Onsager's bound for 50 line charges in a round harmonic trap

50 classical line charges (or point vortices) move in a plane: 30 of kind A (charge q = 1) and 20 of kind B (charge q = 8). A pair at distance r has the energy −qq′ ln r, and the trap gives each particle qρ²/2, where ρ is its distance from the centre. Enclose the lowest energy E₀.

Bounds are rounded outwards (lower ones down, upper ones up). Gaps come from the printed bounds, and shares of the gap are rounded so that they add up.

Onsager's idea is to smear each charge over a disc of radius a. By Newton's theorem that can only lower the repulsions, and it adds the self-energy q²(1/8 − ½ ln a). The result is a charged fluid, whose energy is convex in its density, so it can't lie below the fluid's equilibrium.

The fluid. A layer that encloses the charge y balances at ρ² = y, and adds (y/2)(1 − ln y) per unit charge, whose integral is y²(3/8 − ¼ ln y). Here y runs from 0 to 190, so ρ runs from 0 to 13.784 and the energy is −33816.892.

Smearing also raises a particle's trap energy by (1/4)qa². The two costs are least at a² = q, when the disc has the fluid's density, and then total q²(3/8 − ½ ln a). The table uses the unrounded a.
kind | a | cost each | cost in all
A | 1 | 0.375 | 11.250
B | 2.8284 | −9.27106 | −185.421
Subtracting (−174.171) gives E₀ ≥ −33642.73.

The best of 300 numerical descents gives −33642.73 ≤ E₀ ≤ −33641.04. Its particles lie at these ρ:
kind | fluid | crystal | 2a | median distance to the nearest particle of any kind
A | 0.00–13.78 | 1 at 2.63, 1 at 3.79, 1 at 7.00, 11 at 7.53–8.52, 2 at 11.16–11.18, 14 at 12.84–13.14 | 2.00 | 2.37
B | 0.00–13.78 | 1 at 1.03, 1 at 4.39, 1 at 5.02, 4 at 6.03–6.24, 1 at 7.66, 12 at 11.05–11.29 | 5.66 | 3.55

Overlapping discs account for 12.2% of the gap (uncertified, from unrounded values): 9 AA pairs within 2.00, the closest at 1.55 (1.2%); 54 AB pairs within 3.83, the closest at 3.41 (3.9%) and 32 BB pairs within 5.66, the closest at 5.01 (7.1%). The rest is the smeared crystal's energy above the fluid's. Relative to Σq² = 1310, the gap is 0.13%. Other shapes, each at its best size, do no better:
smearing | lower bound | gap
hollow rings | −33706.0 | 5.0%
Gaussian clouds | −33668.1 | 2.1%
discs of one radius, 2.626 | −33675.9 | 2.7%